The transverse-field Ising model on a closed ladder of 7 rungs with crossed diagonals, at Γ = 3

With Pauli matrices on 14 sites, H = C − Γ Σ Xᵢ and C = Σ J ZᵢZⱼ over 35 bonds:
J = 2 on 1–8, 6–7, 6–13, 6–14, 7–13, 13–14
J = 1 on 1–9, 2–8, 2–9, 2–10, 3–4, 3–9, 5–6, 5–12, 5–13, 6–12, 10–11, 12–13
J = −1 on 1–2, 1–7, 1–14, 2–3, 3–10, 3–11, 4–5, 4–10, 4–11, 4–12, 5–11, 7–8, 7–14, 8–9, 8–14, 9–10, 11–12
Bound the lowest energy E₀.

Bounds are rounded outwards (lower ones down, upper ones up), and the values g(b) are rounded down before they are summed. Errors come from the printed bounds.

C is least, −25, in 4 configurations, such as {1,2,3,6,13} down, which frustrates 1–7, 1–14, 3–10, 3–11, 5–12, 6–13, 10–11. So −25 − 14×3 = −67 ≤ E₀ ≤ −42, the energy with every X = 1. Give each site half of its bonds' energy, of size at most ½Σ|J|. Xᵢ anticommutes with that, so E₀ ≥ −8×√(3² + 2.5²) − 2×√(3² + 3²) − 2×√(3² + 3.5²) − 2×√(3² + 4²) ≥ −58.946. That ignores frustration. Sharing out only 0.8C, and bounding the rest by C's minimum, E₀ ≥ −0.2×25 − 8×√(3² + 2²) − 2×√(3² + 2.4²) − 2×√(3² + 2.8²) − 2×√(3² + 3.2²) ≥ −58.509.

No off-diagonal element is positive, so E₀ ≥ min Hψ/ψ over configurations, for any ψ > 0 (Barta). Take ψ = r^(C/2) with r = 0.8706. If flipping site i raises C by 2bᵢ, then Hψ/ψ = Σ g(bᵢ) with g(b) = −b/2 − 3×0.8706ᵇ, which is at least −4.991 at b = 8, −4.638 at 7, −4.307 at 6, −4.001 at 5, −3.724 at 4, −3.48 at 3, −3.274 at 2, −3.112 at 1, −3 at 0, −2.946 at −1, −2.959 at −2, −3.047 at −3, −3.223 at −4, −3.499 at −5, −3.89 at −6, −4.414 at −7, −5.091 at −8. The worst configuration at 9 of the 28 values of C:
C | configurations | down spins of the worst | Hψ/ψ
−25 | 4 | {1,2,3,6,13} | g(6) + 5g(5) + 2g(4) + 2g(3) + g(2) + 3g(1) ≥ −51.33
−23 | 12 | {4,6,8,9,10,13} | g(6) + 4g(5) + 2g(4) + 3g(3) + g(2) + 2g(1) + g(−1) ≥ −50.643
−21 | 12 | {2,3,6,13} | 2g(7) + g(5) + 2g(4) + 4g(3) + g(2) + 3g(1) + g(−2) ≥ −50.214
−7 | 1268 | {3,4,6,8,9,13} | g(6) + 2g(5) + 2g(4) + g(2) + 4g(1) + g(−1) + 3g(−5) ≥ −48.922
1 | 2256 | {4,8,9,10} | g(6) + 2g(5) + 3g(3) + g(2) + g(−1) + 4g(−3) + 2g(−8) ≥ −51.339
3 | 1888 | {2,3} | g(5) + 2g(3) + g(2) + 3g(1) + 4g(−1) + g(−2) + 2g(−8) ≥ −48.496
7 | 860 | {1,2,3,4,11} | g(6) + 2g(5) + g(2) + 3g(1) + 3g(−3) + 2g(−5) + 2g(−8) ≥ −51.24
11 | 580 | {1,2,3,8} | g(5) + 2g(3) + 3g(1) + 2g(−1) + g(−2) + 2g(−5) + g(−6) + 2g(−8) ≥ −50.218
29 | 4 | {1,3,4,8,9} | 3g(−1) + g(−2) + 2g(−3) + 5g(−5) + g(−6) + 2g(−8) ≥ −49.458
The other 19 values of C give at least −51.088, so Barta's bound is E₀ ≥ −51.339.

The eigenvector certifies −46.48053 ≤ E₀ ≤ −46.48052. It has mean X ≈ 0.88, and weight ≈ 0.018 on the 4 minima of C. Optimized Barta and Rayleigh bounds, with sizes counted after symmetry, and errors from that upper end relative to the 4.48052 that it gains below −42:
  log ψ ∝ C (1 parameter): −51.327 (108%) and −46.264 (4.8%)
  a weight per bond (17 parameters, 0.2 s): −47.955 (33%) and −46.396 (1.9%)
  + ZᵢZⱼ at distance 2 (26 parameters, 0.5 s): −47.249 (17%) and −46.470 (0.23%)
  + all ZᵢZⱼ (34 parameters, 0.4 s): −47.025 (12%) and −46.4758 (0.11%)
  + any function of each bᵢ (60 parameters, 3 s): −46.631 (3.4%) and −46.4799 (0.014%)
Minimizing ⟨H⟩ subject only to ⟨O†O⟩ ≥ 0 needs no enumeration. It gives −46.942 (10%; 109 moments) with O spanned by 1 and single Paulis, −46.942 (10%; 359 moments, 0.1 s) with bond ZZ too and −46.4898 (0.21%; 2853 moments, 15 s) with all bond strings.

The two simple lower bounds at other fields, each retuned, with wC shared out among the sites and the rest bounded by C's minimum:
Γ | w | anticommutation ≥ | r | Barta ≥ | E₀ ≤
0.25 | 0.05 | −27.82 | 0.626 | −25.91 | −25.18
1 | 0.25 | −36.17 | 0.7564 | −30.79 | −27.66
10 | 1 | −146.08 | 0.9531 | −143.36 | −141.29